Cutting a C₂₁H₁₅ radical with four hexagons into fragments: lower bounds in the Hubbard model

The molecule is C₂₁H₁₅, with the SMILES [CH2]C(=C)c1cccc2c1ccc1c3ccccc3ccc21. Its 21 carbons, numbered in that order, have one π orbital each, and the 24 bonds are 1–2–3, 4–5–…–21, 2–4, 4–9, 8–21, 12–21 and 13–18. The Hamiltonian is H = −t Σ hᵢⱼ + U Σ nᵢ↑nᵢ↓, where hᵢⱼ = Σσ (c†ᵢσ cⱼσ + h.c.) hops along a bond. Here t = 1 and U = 3, so energies are in units of t.

We bound E₀, the lowest energy of this finite lattice model with 21 π electrons, using interacting pieces of at most six atoms.

Bounds are rounded outwards (lower ones down, upper ones up), unless marked “about”. Gaps and percentages come from the printed numbers.

From above, the best determinant found gives −13.921 and a matrix-product state of bond dimension 300 gives E₀ ≤ −16.112, with a hopping energy of −25.3. For a lower bound, put xᵢ = nᵢ − 1 and qᵢ = xᵢ²/2. Since Σxᵢ = 0, the on-site terms equal 3Σqᵢ. If H is cut into pieces, E₀ is at least the sum of their lowest eigenvalues, each taken over all electron numbers N and spins S (Anderson's bound).

Start with the stars (an atom and its neighbours). A piece that lies inside a larger one is dropped. Each term is shared equally among those of the 19 pieces that contain it. Like pieces share a row.

piece | how many | N, S | energy ≥
−(h₁₂ + h₂₃) − (1/2)h₂₄ + 3(q₁ + q₃) + (3/2)q₂ + (3/4)q₄ | 1 | 4, 1 | −1.8783
−(1/2)(h₂₄ + h₄₅ + h₄₉) + (3/2)q₂ + (3/4)(q₄ + q₉) + q₅ | 1 | 4, 1 | −1.2031
−(1/2)(h₄₅ + h₅₆) + (3/4)q₄ + q₅ + q₆ | 8 | 3, 1/2 | −0.9389
−(1/2)(h₄₉ + h₈₉ + h₉,₁₀) + (3/4)(q₄ + q₈ + q₉) + q₁₀ | 5 | 4, 1 | −1.2667
−(1/2)(h₅₆ + h₆₇) + q₅ + q₆ + q₇ | 3 | 3, 1/2 | −0.9101
−(1/2)(h₁₃,₁₈ + h₁₇,₁₈ + h₁₈,₁₉) + (3/4)(q₁₃ + q₁₈) + q₁₇ + q₁₉ | 1 | 4, 1 | −1.2426

So E₀ ≥ −1.8783 − 1.2031 − 8×0.9389 − 5×1.2667 − 3×0.9101 − 1.2426 = −20.8990. The pieces' ground states disagree: ⟨h₇₈⟩ is 1.04 in {7, 8, 9, 21} but 1.37 in {6, 7, 8} (the symmetry-averaged trial state has 1.02), and ⟨q₄⟩ is 0.047 in {1, 2, 3, 4} but 0.195 in {2, 4, 5, 9} (the trial state has 0.159). Moving a little of a term to the piece where it contributes the higher energy raises the sum.

The next table tunes the shares, then adds a free-electron piece that spans the whole graph (its minimum is −Σ|one-electron levels|), and then lets overlapping pieces trade terms Sᵢ·Sⱼ, xᵢxⱼ and longer hops that cancel in the sum. A linking piece is a bond that those rings miss, with its neighbours if that makes at most six.

pieces | how many | atoms in each | equal | tuned | free piece | trades | gap/hopping energy | seconds
bonds | 24 | 2 | −34.87 | −34.77 | −24.67 | −24.67 | 34% | 4.0
stars | 19 | 3–4 | −20.90 | −18.81 | −18.81 | −18.76 | 10% | 6.9
connected triples | 35 | 3 | −23.47 | −21.86 | −20.67 | −20.61 | 18% | 14
hexagons with linking pieces | 5 | 6 | −19.73 | −19.48 | −18.75 | −18.58 | 9.8% | 17
connected sets of four | 59 | 4 | −23.70 | −18.51 | −18.51 | −17.89 | 7.0% | 110
bonds with all their neighbours | 22 | 4–6 | −20.88 | −18.23 | −18.23 | −17.35 | 4.9% | 90

For the bonds with all their neighbours, the three steps remove 56%, 0% and 18% of the equal shares' gap. The connected sets of four end above the hexagons with linking pieces, although the latter have up to six atoms. Without the free piece, the tuned bonds do worse than simply dropping U, which gives about −28.40.

Here is a whole certificate on the stars, with the shares from the column “tuned” rounded. A piece's slack is its mean in the trial state less its bound.

piece | copies | N, S | energy ≥ | slack
−(h₁₂ + h₂₃) − 0.6h₂₄ + 3(q₁ + q₂ + q₃) − 0.2q₄ | 1 | 4, 1 | −1.776 | 0.048
−0.4h₂₄ − 0.6h₄₅ − 0.5h₄₉ + 3.2q₄ + 0.4q₅ | 1 | tie, 3 to 5 electrons | −1.073 | 0.185
−0.4(h₄₅ + h₅₆) + 2.4q₅ + 0.1q₆ | 1 | 3, 1/2 | −0.666 | 0.116
−0.5(h₄₉ + h₈₉) − 0.6h₉,₁₀ + 3.1q₉ + 0.1q₁₀ | 1 | tie, 3 to 5 electrons | −1.221 | 0.201
−0.6(h₅₆ + h₆₇) + 0.2q₅ + 2.7q₆ + 0.4q₇ | 1 | 3, 1/2 | −1.063 | 0.139
−0.4h₆₇ − 0.3h₇₈ + 0.2q₆ + 2.2q₇ − 0.1q₈ | 1 | 2, 0 or 4, 0 | −0.587 | 0.114
−0.7h₇₈ − 0.5(h₈₉ + h₈,₂₁) + 0.4q₇ + 3.1q₈ | 1 | tie, 3 to 5 electrons | −1.301 | 0.214
−0.5(h₈,₂₁ + h₁₂,₂₁) − 0.6h₂₀,₂₁ + 3.1q₂₁ | 1 | tie, 2 to 6 electrons | −1.236 | 0.212
−0.4h₉,₁₀ − 0.5h₁₀,₁₁ − 0.1q₉ + 2.4q₁₀ + 0.5q₁₁ | 1 | 3, 1/2 | −0.752 | 0.115
−0.5h₁₀,₁₁ − 0.4h₁₁,₁₂ + 0.5q₁₀ + 2.4q₁₁ − 0.1q₁₂ | 1 | 3, 1/2 | −0.752 | 0.110
−0.6h₁₁,₁₂ − 0.5(h₁₂,₁₃ + h₁₂,₂₁) + 0.1q₁₁ + 3.1q₁₂ | 1 | tie, 3 to 5 electrons | −1.221 | 0.211
−0.5(h₁₂,₁₃ + h₁₃,₁₈) − 0.6h₁₃,₁₄ + 3.1q₁₃ + 0.3q₁₄ | 1 | tie, 3 to 5 electrons | −1.194 | 0.195
−0.4(h₁₃,₁₄ + h₁₄,₁₅) − 0.1q₁₃ + 2.2q₁₄ + 0.4q₁₅ | 1 | 3, 1/2 | −0.668 | 0.115
−0.5h₁₃,₁₈ − 0.7(h₁₇,₁₈ + h₁₈,₁₉) + 0.3q₁₇ + 3.2q₁₈ + 0.1q₁₉ | 1 | 4, 1 | −1.503 | 0.236
−0.6h₁₄,₁₅ − 0.5h₁₅,₁₆ + 0.5q₁₄ + 2.8q₁₅ − 0.2q₁₆ | 1 | 2, 0 or 4, 0 | −0.973 | 0.131
−0.5h₁₅,₁₆ − 0.6h₁₆,₁₇ − 0.2q₁₅ + 2.9q₁₆ + 0.8q₁₇ | 1 | 2, 0 or 4, 0 | −0.908 | 0.120
−0.4h₁₆,₁₇ − 0.3h₁₇,₁₈ + 0.3q₁₆ + 1.9q₁₇ − 0.1q₁₈ | 1 | 2, 0 or 4, 0 | −0.607 | 0.101
−0.3h₁₈,₁₉ − 0.4h₁₉,₂₀ − 0.1q₁₈ + 2.2q₁₉ + 0.4q₂₀ | 1 | 2, 0 or 4, 0 | −0.553 | 0.099
−0.6h₁₉,₂₀ − 0.4h₂₀,₂₁ + 0.7q₁₉ + 2.6q₂₀ − 0.1q₂₁ | 1 | 2, 0 or 4, 0 | −0.841 | 0.121

So E₀ ≥ −1.776 − 1.073 − 0.666 − 1.221 − 1.063 − 0.587 − 1.301 − 1.236 − 0.752 − 0.752 − 1.221 − 1.194 − 0.668 − 1.503 − 0.973 − 0.908 − 0.607 − 0.553 − 0.841 = −18.895. The slacks add up to 2.783, which is this certificate's gap, and 8% of that lies in the piece on {13, 17, 18, 19}. The best entry in the table of all the cuts gives −17.35 ≤ E₀ ≤ −16.112.